Local energies for hard-core bosons on a graph of five sites and five bonds

The bonds ⟨ij⟩ are 1–2, 2–3, 2–4, 3–4, 4–5. N bosons, at most one to a site, have H = Σ [V nᵢnⱼ − t(bᵢ†bⱼ + bⱼ†bᵢ)]. Enclose the lowest eigenvalue E₀ for
  (a) N = 3; t = 2 on 1–2, 4–5 and 1 elsewhere; V = 6 on 1–2, 4–5 and 1 elsewhere
  (b) N = 3; t = 1; V = 3
  (c) N = 3; t = 2; V = 1

Bounds are rounded outwards (lower ones down, upper ones up). Percentages come from the rounded numbers as printed.

(a) No off-diagonal element is positive, so by Perron–Frobenius some ground state is nonnegative and has every symmetry. Up to the site permutation (1 5)(2 4), the amplitudes (with their weights) are ψ₁ on 11100 (2), ψ₂ on 11010 (2), ψ₃ on 11001 (2), ψ₄ on 10110 (2), ψ₅ on 10101 (1), ψ₆ on 01110 (1). The weight w counts the configurations that share an amplitude. H is symmetric for the squared norm Σ wψ², and ⟨H⟩ = Σ wψ(Hψ)/Σ wψ². On the amplitudes, H acts as
  (Hψ)₁ = 7ψ₁ − ψ₂ − ψ₄
  (Hψ)₂ = −ψ₁ + 7ψ₂ − 2ψ₃ − ψ₄
  (Hψ)₃ = −2ψ₂ + 5ψ₃ − ψ₅
  (Hψ)₄ = −ψ₁ − ψ₂ + ψ₄ − 2ψ₅ − 2ψ₆
  (Hψ)₅ = −2ψ₃ − 4ψ₄
  (Hψ)₆ = −4ψ₄ + 3ψ₆
The row sums are 5, 3, 2, −5, −6, −1, so E₀ ≥ −6 (Gershgorin).

For any positive ψ, the lowest level is a weighted average of the entry-by-entry ratios Hψ/ψ, as the overlap of ψ with that nonnegative ground state shows. So the least ratio is a lower bound (Barta), while ⟨H⟩ is an upper bound. ψ = (1, 1, 1, 4, 5, 3) gives Hψ = (2, 0, −2, −14, −18, −7), with ratios of about 2, 0, −2, −3.5, −3.6, −2.33. The least gives E₀ ≥ −18/5 = −3.6, and ⟨H⟩ = (4 − 4 − 112 − 90 − 21)/(2 + 2 + 2 + 32 + 25 + 9) = −223/72 ≤ −3.0972.

ψ = (2, 3, 3, 14, 19, 9) gives Hψ = (−3, −1, −10, −47, −62, −29), with ratios of about −1.5, −0.33, −3.33, −3.36, −3.26, −3.22. The least gives E₀ ≥ −47/14 ≥ −3.3572, and ⟨H⟩ = (−12 − 6 − 60 − 1316 − 1178 − 261)/(8 + 18 + 18 + 392 + 361 + 81) = −2833/878 ≤ −3.2266.

ψ = (6, 8, 11, 53, 72, 34) gives Hψ = (−19, −25, −33, −173, −234, −110), with ratios of about −3.17, −3.125, −3, −3.26, −3.25, −3.24. The least gives E₀ ≥ −173/53 ≥ −3.2642, and ⟨H⟩ = (−228 − 400 − 726 − 18338 − 16848 − 3740)/(72 + 128 + 242 + 5618 + 5184 + 1156) = −1007/310 ≤ −3.2483.

Hence −3.2642 ≤ E₀ ≤ −3.2483, a gap of 0.49% of the trial energy's depth below the best unsymmetrized configuration (at 0). Numerically (uncertified) E₀ ≈ −3.2486, so the lower bound has 98% of the slack.

(b) Now
  (Hψ)₁ = 6ψ₁ − ψ₂ − ψ₄
  (Hψ)₂ = −ψ₁ + 6ψ₂ − ψ₃ − ψ₄
  (Hψ)₃ = −ψ₂ + 2ψ₃ − ψ₅
  (Hψ)₄ = −ψ₁ − ψ₂ + 3ψ₄ − ψ₅ − ψ₆
  (Hψ)₅ = −2ψ₃ − 2ψ₄
  (Hψ)₆ = −2ψ₄ + 9ψ₆
The row sums are 4, 3, 0, −1, −4, 7, so E₀ ≥ −4.

ψ = (1, 1, 2, 2, 6, 1) gives Hψ = (3, 1, −3, −3, −8, 5), with ratios of about 3, 1, −1.5, −1.5, −1.33, 5. The least gives E₀ ≥ −3/2 = −1.5, and ⟨H⟩ = (6 + 2 − 12 − 12 − 48 + 5)/(2 + 2 + 8 + 8 + 36 + 1) = −59/57 ≤ −1.0350.

ψ = (1, 2, 6, 5, 17, 1) gives Hψ = (−1, 0, −7, −6, −22, −1), with ratios of about −1, 0, −1.17, −1.2, −1.29, −1. The least gives E₀ ≥ −22/17 ≥ −1.2942, and ⟨H⟩ = (−2 − 84 − 60 − 374 − 1)/(2 + 8 + 72 + 50 + 289 + 1) = −521/422 ≤ −1.2345.

ψ = (5, 8, 28, 24, 83, 5) gives Hψ = (−2, −9, −35, −29, −104, −3), with ratios of about −0.4, −1.125, −1.25, −1.21, −1.25, −0.6. The least gives E₀ ≥ −104/83 ≥ −1.2531, and ⟨H⟩ = (−20 − 144 − 1960 − 1392 − 8632 − 15)/(50 + 128 + 1568 + 1152 + 6889 + 25) ≤ −1.2396.

Hence −1.2531 ≤ E₀ ≤ −1.2396, a gap of 1.1% of the trial energy's depth below the best unsymmetrized configuration (at 0). Numerically E₀ ≈ −1.2405, so the lower bound has 93% of the slack.

(c) Now
  (Hψ)₁ = 2ψ₁ − 2ψ₂ − 2ψ₄
  (Hψ)₂ = −2ψ₁ + 2ψ₂ − 2ψ₃ − 2ψ₄
  (Hψ)₃ = −2ψ₂ − ψ₃ − 2ψ₅
  (Hψ)₄ = −2ψ₁ − 2ψ₂ + ψ₄ − 2ψ₅ − 2ψ₆
  (Hψ)₅ = −4ψ₃ − 4ψ₄
  (Hψ)₆ = −4ψ₄ + 3ψ₆
The row sums are −2, −4, −5, −7, −8, −1, so E₀ ≥ −8.

ψ = (2, 3, 4, 4, 6, 2) gives Hψ = (−10, −14, −22, −22, −32, −10), with ratios of about −5, −4.67, −5.5, −5.5, −5.33, −5. The least gives E₀ ≥ −11/2 = −5.5, and ⟨H⟩ = (−40 − 84 − 176 − 176 − 192 − 20)/(8 + 18 + 32 + 32 + 36 + 4) = −344/65 ≤ −5.2923.

ψ = (5, 7, 10, 10, 15, 5) gives Hψ = (−24, −36, −54, −54, −80, −25), with ratios of about −4.8, −5.14, −5.4, −5.4, −5.33, −5. The least gives E₀ ≥ −27/5 = −5.4, and ⟨H⟩ = (−240 − 504 − 1080 − 1080 − 1200 − 125)/(50 + 98 + 200 + 200 + 225 + 25) = −4229/798 ≤ −5.2994.

ψ = (26, 38, 57, 56, 85, 27) gives Hψ = (−136, −202, −303, −296, −452, −143), with ratios of about −5.23, −5.32, −5.32, −5.29, −5.32, −5.30. The least gives E₀ ≥ −452/85 ≥ −5.3177, and ⟨H⟩ = (−7072 − 15352 − 34542 − 33152 − 38420 − 3861)/(1352 + 2888 + 6498 + 6272 + 7225 + 729) ≤ −5.3035.

Hence −5.3177 ≤ E₀ ≤ −5.3035, a gap of 0.27% of the trial energy's depth below the best unsymmetrized configuration (at 0). Numerically E₀ ≈ −5.3037, so the lower bound has 99% of the slack.